Is there a gap in a four-state chain with the moves 01 ↔ 10 and 23 ↔ 32?

Each site of an infinite chain has the states |0⟩, |1⟩, |2⟩, |3⟩, and H = Σhᵢ, where hᵢ acts on 2 consecutive sites as P₁ + P₂, with orthogonal projectors on
P₁: 3|01⟩ − 2|10⟩
P₂: |23⟩ − 2|32⟩
Bound Δ, the infimum of the positive spectrum over all finite defects and domain walls between zero-energy states.

All bounds are rounded outwards (lower ones down, upper ones up). The factor after “at least” comes from the printed bounds, and is rounded down.

The moves conserve the counts N(1), N(2) and N(3). Up to period 3, the repeating patterns on which no term acts are 0, 1, 2, 3, 02, 03, 12, 13, 002, 003, 022, 033, 112, 113, 122 and 133.

Upper bounds. H maps a finite defect in such patterns only to other shapes and positions of it, and any positive level among these is at least Δ (z is the Bloch phase per step, tried at ±1). A search of hundreds of defects for low levels gave these examples:
- …000 23 000… and …000 32 000… form a closed class, which stays in place. On it 5H = [[1,−2], [−2,4]]. Here there is 1 zero mode, and the next level is 1.
- …222 3 222… only hops, in steps of 1. On it 5H = 5 − 2z − 2z⁻¹. At z = 1 this is 1/5.
- …000 1 000… only hops, in steps of 1. On it 13H = 13 − 6z − 6z⁻¹. At z = 1 this is 1/13.

On 3 sites, h₁+h₂ splits the strings on which it acts into connected classes:
001 010 100 (and 1 more with this spectrum): [[9,−6,0], [−6,13,−6], [0,−6,4]]/13, eigenvalues 0, 7/13, 19/13
012 102 (and 7 more with this spectrum): [[9,−6], [−6,4]]/13, eigenvalues 0, 1
223 232 322 (and 1 more with this spectrum): [[1,−2,0], [−2,5,−2], [0,−2,4]]/5, eigenvalues 0, 3/5, 7/5

Lower bounds. Let εₘ be the least nonzero level of m consecutive terms with open ends. Terms more than 1 apart commute, so their products are ≥ 0, and ‖h‖ ≤ 1. Squaring the block and adding its translates, as Knabe did, then gives Δ ≥ (mεₘ − 1)/(m − 1). A semidefinite program also finds a γ for which H² − γH splits into positive m-term pieces and positive distant products, so Δ ≥ γ.
m | largest matrix | εₘ ≥ | in the class of | Knabe | unknowns in the program | γ | seconds
2 | 3 | 7/13 | 001 | 1/13 | 2 | 1/13 | 0.05
3 | 6 | 0.3472 | 0001 | 0.0208 | – | not run | 0.03
4 | 10 | 0.2532 | 00001 | 0.00426 | – | not run | 0.05
5 | 20 | 0.2005 | 000001 | 0.000625 | – | not run | 0.1

A short certificate, checked exactly, is M = {h₁,h₂} + ΣᵢΣ_P aᵢ(P) Pᵢ ≥ 0, where h = ΣP:
projector | a₁, a₂ | 1 − Σa
P₁ | 6/13, 6/13 | 1/13
P₂ | 1/2, 11/26 | 1/13
The anticommutators have total weight 1 at distance 1, as in H², and farther terms commute and have products ≥ 0. So the translates of M add up to at most H² − (1/13)H, and Δ ≥ 1/13. On each class of connected states on which a term acts, M is
001 010 100 (and 1 more with this spectrum): [[54,−90,36], [−90,150,−60], [36,−60,24]]/169, eigenvalues 0 (×2), 228/169
012 102 (and 3 more with this spectrum): [[54,−36], [−36,24]]/169, eigenvalues 0, 6/13
023 032 (and 1 more with this spectrum): [[11,−22], [−22,44]]/130, eigenvalues 0, 11/26
223 232 322 (and 1 more with this spectrum): [[55,−162,104], [−162,493,−338], [104,−338,260]]/650, characteristic polynomial x(32500x² − 40400x + 1407), eigenvalues 0, 0.0359, 1.21
230 320 (and 1 more with this spectrum): [[1,−2], [−2,4]]/10, eigenvalues 0, 1/2

The certificate meets the last defect's level, so Δ = 1/13 exactly. The level ε₅ exceeds Δ by a factor of at least 2.6.